One hole at infinite repulsion on a graph of five sites and six bonds

Four electrons, at most one to a site, move with the hopping T for each spin, whose one-particle matrix is also called T. For this Hamiltonian H, enclose the lowest eigenvalue E₀, and compare it with the fully polarized states, for
  (a) T = −(2c₁†c₂ + 3c₁†c₃ + c₂†c₃ + 2c₂†c₄ + c₃†c₄ + c₃†c₅ + h.c.)
  (b) T = −(3c₁†c₂ + c₁†c₃ + 2c₂†c₃ + 3c₂†c₄ + c₃†c₄ + c₃†c₅ + h.c.)
  (c) T = −(c₁†c₂ + 2c₁†c₃ + 2c₂†c₃ + c₂†c₄ + 2c₃†c₄ + 2c₃†c₅ + h.c.)

Bounds are rounded outwards (lower ones down, upper ones up). Percentages come from the rounded numbers as printed.

(a) Split a state by the hole's site. Each hop maps one part unitarily onto another, so by Cauchy–Schwarz the energy is at least that of one particle whose amplitudes are the parts' norms, with every hopping negative (Nagaoka). For a positive vector, the least ratio of image to vector bounds that matrix from below. The negative hoppings map (24, 21, 24, 14, 6) to (−114, −100, −113, −66, −24), so E₀ ≥ −100/21 ≥ −4.7620.

Among polarized electrons the hole moves with −T. For the hole's amplitudes x in a polarized state, xᵀ(4 − T)x = (1/4)(x₃ + 4x₅)² + (1/4)(4x₁ + 2x₂ + 3x₃)² + (1/6)(−x₂ + 3x₃ + 2x₄)² + (1/30)(7x₂ + 10x₄)² + (6/5)x₂², so no polarized state lies below −4.

Pair the electrons instead, in singlets (i,j) = (c†ᵢ↑c†ⱼ↓ + c†ⱼ↑c†ᵢ↓)/√2, and add up one pairing for each site of the hole:
hole | singlets | amplitude a
1 | (2,3)(4,5) | 4
2 | (1,3)(4,5) | 3
3 | (1,2)(4,5) | 4
4 | (1,5)(2,3) | −1
5 | (1,2)(3,4) | 1
A hop moves one end of a singlet, and each loop of 2k sites by which two pairings differ gives their overlap a factor (−½)ᵏ⁻¹. The hops have the overlaps 1 on 1–2, 1–3, 2–3, 3–5; −1/2 on 2–4, 3–4. So ⟨H⟩ = −2Σ |Tᵢⱼ|·overlap·aᵢaⱼ/Σ aᵢ² = −2(24 + 48 + 12 + 3 + 2 + 4)/43 = −186/43 ≤ −4.3255, and no ground state is fully polarized.

Hence −4.7620 ≤ E₀ ≤ −4.3255, a gap of 10% of the trial energy's depth below the spectrum's mean (at 0). Numerically (uncertified) E₀ ≈ −4.3932, so the lower bound has 84% of the slack.

(b) The negative hoppings map (17, 25, 16, 17, 3) to (−91, −134, −87, −91, −16), so E₀ ≥ −87/16 = −5.4375.

For the hole's amplitudes x in a polarized state, xᵀ(9/2 − T)x = (1/18)(2x₃ + 9x₅)² + (1/18)(9x₁ + 6x₂ + 2x₃)² + (1/18)(6x₂ + 2x₃ + 9x₄)² + (1/18)(3x₂ + 4x₃)² + (53/18)x₃², so no polarized state lies below −9/2.

Pair the electrons instead:
hole | singlets | amplitude a
1 | (2,5)(3,4) | 4
2 | (1,5)(3,4) | 7
3 | (1,5)(2,4) | 4
4 | (1,5)(2,3) | 5
5 | (1,3)(2,4) | 1
The hops have the overlaps 1 on 1–2, 2–3, 2–4, 3–4, 3–5; −1/2 on 1–3. So ⟨H⟩ = −2(84 − 8 + 56 + 105 + 20 + 4)/107 = −522/107 ≤ −4.8785, and no ground state is fully polarized.

Hence −5.4375 ≤ E₀ ≤ −4.8785, a gap of 11% of the trial energy's depth below the spectrum's mean (at 0). Numerically E₀ ≈ −5.0610, so the lower bound has 67% of the slack.

(c) The negative hoppings map (11, 13, 19, 11, 9) to (−51, −60, −88, −51, −38), so E₀ ≥ −51/11 ≥ −4.6364.

For the hole's amplitudes x in a polarized state, xᵀ(4 − T)x = (x₃ + 2x₅)² + (1/4)(4x₁ + x₂ + 2x₃)² + (1/8)(3x₂ + 4x₃ + 4x₄)² + (1/8)(−x₂ + 4x₄)² + (5/2)x₂², so no polarized state lies below −4.

Pair the electrons instead:
hole | singlets | amplitude a
1 | (2,4)(3,5) | 2
2 | (1,5)(3,4) | 3
3 | (1,5)(2,4) | 5
4 | (1,5)(2,3) | 3
5 | (1,3)(2,4) | 2
The hops have the overlaps −1/2 on 1–2; 1 on 1–3, 2–3, 2–4, 3–4, 3–5. So ⟨H⟩ = −2(−3 + 20 + 30 + 9 + 30 + 20)/51 = −212/51 ≤ −4.1568, and no ground state is fully polarized.

Hence −4.6364 ≤ E₀ ≤ −4.1568, a gap of 12% of the trial energy's depth below the spectrum's mean (at 0). Numerically E₀ ≈ −4.3337, so the lower bound has 63% of the slack.